Weighted clusters for the mixed-spin (1, 1/2) Heisenberg model on the triangular kagome lattice with the short diagonals of its dodecagons, J = (0.4, 0.4, 0.6, 1)

Spins 1 (A sites) and 1/2 (B sites) sit on the infinite triangular kagome lattice with the short diagonals of its dodecagons. Its 2D cell has nine sites (A1 to A3, B1 to B6), and B1(0,−1) is B1 shifted by (0,−1) cells. Each cell's 30 bonds form four symmetry classes:
class 1, J₁ = 0.4: A1–B1(0,−1), A1–B3(1,−1), A1–B4, A1–B6, A2–B1, A2–B2, A2–B4, A2–B5, A3–B2, A3–B3, A3–B5(−1,0), A3–B6 (making a connected net)
class 2, J₂ = 0.4: B1–B3(1,0), B1–B5, B2–B4, B2–B6, B3–B5(−1,0), B4–B6 (making triangles)
class 3, J₃ = 0.6: A1–A2, A1–A2(0,−1), A1–A3, A1–A3(1,−1), A2–A3, A2–A3(1,0) (short diagonals, making a connected net)
class 4, J₄ = 1: B1–B2, B1–B6(0,1), B2–B3, B3–B4(−1,1), B4–B5, B5–B6(1,0) (short diagonals, making hexagons)
H = Σ J Sᵢ·Sⱼ counts each bond once, with ħ = 1. Bound the ground-state energy per site, e.

Bounds are rounded outwards (lower ones down, upper ones up). Unless stated otherwise, gaps and percentages come from the printed numbers.

Let c₁, c₂, c₃, c₄ be the means of ⟨S·S⟩ over each class. Then e = (8/15)c₁ + (4/15)c₂ + 0.4 c₃ + (2/3)c₄. Adding angular momenta shows 2c₄ ≥ −1 on a two-arm star (B1, B2, B6(0,1)), 2c₂ + 2c₄ ≥ −3/2 on a four-arm star (B1, B2, B5, B3(1,0), B6(0,1)), 2c₁ + 3c₃ ≥ −7/2 on a braced square (A1, A2, B4, A3) and 6c₁ + 3c₂ + 3c₃ ≥ −21/4 on an octahedron (B2, A1, B4, A3, B6, A2). Multiplying by 0.3, 1/30, 1/15 and 1/15 and summing gives e ≥ −0.9334.

Any state bounds e from above. These repeat a unit along the given cell vectors, perhaps with commuting or disjoint gates on top, so that interval arithmetic can evaluate them on the infinite lattice.
optimized unit | repeated by | e ≤
27 unentangled spins | (1,1) (1,−2) | −0.4520
nine spins with 30 commuting gates exp(−iθSᶻSᶻ), one a bond, in local axes | (1,0) (0,1) | −0.5582
one 12-site, one 9-site and one 6-site cluster | (1,1) (1,−2) | −0.5703
one 12-site and one 6-site cluster joined by three 4-site and two 3-site gates | (1,0) (1,−2) | −0.5950

For Anderson's cluster bound, spread one cell's total couplings, 4.8 for c₁, 2.4 for c₂, 3.6 for c₃ and 6 for c₄, over the matching terms in a cluster, to make an operator W. Averaged over its symmetry copies, ⟨W⟩ = 9e in the ground state, so e ≥ λ/9 for its lowest eigenvalue λ. The weights can be tuned, and other terms added with weights that cancel over equivalent places, since neither changes that average. These are five of 38 clusters tried with tuned weights, each the best trade-off of bound and simplicity in its size range, except IV, picked as a weaker contrast:
I, a class-3 triangle with three of its 15 neighbours: A1, A2, A3, B2, B4, B1
II, B1 with its six neighbours and one further site: B1, B5, B3(1,0), A3(1,0), A2, A1(0,1), B2, B6(0,1)
III, B1 with its six neighbours and three further sites: B1, B5, B3(1,0), A3(1,0), A2, A1(0,1), B2, B6(0,1), A3, A3(0,1)
IV, a triangle with six of its eleven neighbours and two further sites: A1, A2, B4, B2, B6, B1, B1(0,−1), A1(0,1), A2(0,−1), B3(1,0), B5(0,−1)
V, A1 with its eight neighbours and four further sites: A1, B4, B6, B1(0,−1), B3(1,−1), A2, A3, A2(0,−1), A3(1,−1), B5, B2(0,−1), B5(−1,0), B2(1,−1)

The table has certified lower bounds on e, with the number of free weights in brackets. The gap is from a row's best bound to the best trial state's energy, relative to that energy's magnitude, 0.5950.
cluster | sites | bonds by class | equal weights | tuned weights | added pair terms | added four-site terms | gap | seconds
I | 6 | 5+1+3+1 | −0.9877 | −0.9313 (6) | −0.9302 (9) | −0.9240 (16) | 55% | <0.1
II | 8 | 8+3+3+2 | −0.8490 | −0.7816 (5) | −0.7798 (7) | −0.7779 (22) | 31% | 0.2
III | 10 | 10+3+5+2 | −0.8926 | −0.7566 (7) | −0.7271 (12) | −0.7230 (39) | 22% | 2
IV | 11 | 10+5+3+2 | −1.1905 | −1.1107 (7) | −1.1078 (13) | −1.1072 (70) | 86% | 5
V | 13 | 12+2+6+6 | −0.7614 | −0.7172 (4) | −0.7037 (7) | not run | 18% | 11
On V, tuned weights close 27% of the gap from −0.7614 and added pair terms 8.1%. The 10 sites of III beat the 11 of IV by 0.3842.

Number the sites of V from 1 to 13. Each row's terms share its weight evenly.
for | terms | equal weight | mean in a ground state of that W | tuned weight
c₁ | 1–2, 1–3, 1–4, 1–5 | 1.6 | −0.075 | 2.88
c₁ | 2–6, 3–7, 4–8, 5–9 | 1.6 | 0.124 | 1.19
c₁ | 6–10, 7–12, 8–11, 9–13 | 1.6 | −0.486 | 0.73
c₂ | 2–3, 4–5 | 2.4 | −0.385 | 2.4
c₃ | 1–6, 1–7, 1–8, 1–9 | 2.4 | −0.567 | 2.87
c₃ | 6–7, 8–9 | 1.2 | −1.307 | 0.73
c₄ | 2–5, 3–4 | 2 | −0.308 | 3.05
c₄ | 2–10, 3–12, 4–11, 5–13 | 4 | −0.421 | 2.95
Equal weights let c₁ be −0.486 on 6–10 but 0.124 on the equivalent 2–6. Tuning gives these two terms the weights 0.18 and 0.30, and both means become −0.090 in a mixture of the tuned W's lowest states. For total Sᶻ = 0, 1, 2, 3, 4, W's lowest levels are −6.4554, −6.4554, −6.4456, −6.3721, −6.0139, and no other sector goes below the least of them. With these rounded weights, interval Cholesky factorization proves W ≥ −6.4555, so e ≥ −0.7173. The table's −0.7172 comes from a separate certificate, with the weights tuned to seven decimals.

That optimum still tells apart operators that the lattice makes equivalent. Added terms equalize the sets (a), (b) and (c) in turn.
set | added terms | mean just before its turn | weight
(a) | (S·S)² on 1–6, 1–7, 1–8, 1–9 | 1.532 | 0.232
(a) | (S·S)² on 6–7, 8–9 | 1.028 | −0.232
(b) | S·S on 2–8, 3–9, 4–6, 5–7 | −0.062 | 0.321
(b) | S·S on 6–12, 7–10, 8–13, 9–11 | −0.126 | −0.321
(c) | S·S on 1–10, 1–11, 1–12, 1–13 | 0.107 | −0.544
(c) | S·S on 2–9, 3–8, 4–7, 5–6 | 0.141 | 0.544
The eight earlier weights are now 3.077, 1.332, 0.391, 2.4, 2.999, 0.601, 3.076, 2.924. With this rounding, W ≥ −6.3339, so e ≥ −0.7038, a gain of 0.0135. With unrounded weights, the three steps bring 87%, 5% and 8% of the gain. The table's −0.7037 comes from a separate certificate, with the weights tuned to seven decimals.

The best lower bound is the table's entry for V with added pair terms, whose certificate isn't printed. So −0.7037 ≤ e ≤ −0.5950, which is 0.1430 to 0.2517 below the unentangled state's −0.4520.
uncertified mean | optimum of cluster V | best trial state | difference × coefficient in e
c₁ | −0.0856 | −0.0534 | 0.0172
c₂ | −0.3172 | −0.0191 | 0.0795
c₃ | −0.7514 | −0.6653 | 0.0344
c₄ | −0.4094 | −0.4431 | −0.0225
The last column adds up to 0.1086, which differs from cluster V's gap of 0.1087 owing to rounding.

Retuning cluster III, without added terms, at other values of J₂ gives these bounds, beside its uncertified means:
J₂ | e ≥ | c₁ | c₂ | c₃ | c₄
−0.2 | −0.7451 | −0.08 | 0.16 | −0.91 | −0.48
0 | −0.7284 | −0.11 | −0.05 | −0.90 | −0.46
0.2 | −0.7399 | −0.12 | −0.11 | −0.90 | −0.45
0.6 | −0.7772 | −0.13 | −0.17 | −0.90 | −0.43
0.8 | −0.8005 | −0.13 | −0.18 | −0.90 | −0.41
1.2 | −0.8530 | −0.14 | −0.21 | −0.89 | −0.38
Used as a trial state at another J₂, the original ground state has energy e + ((2/3)c₂)(J₂ − 0.4), which can't be below that row's bound. Since e ≤ −0.5950, J₂ = 1.2 gives c₂ ≥ (−0.8530 + 0.5950)/(8/15) ≥ −0.484.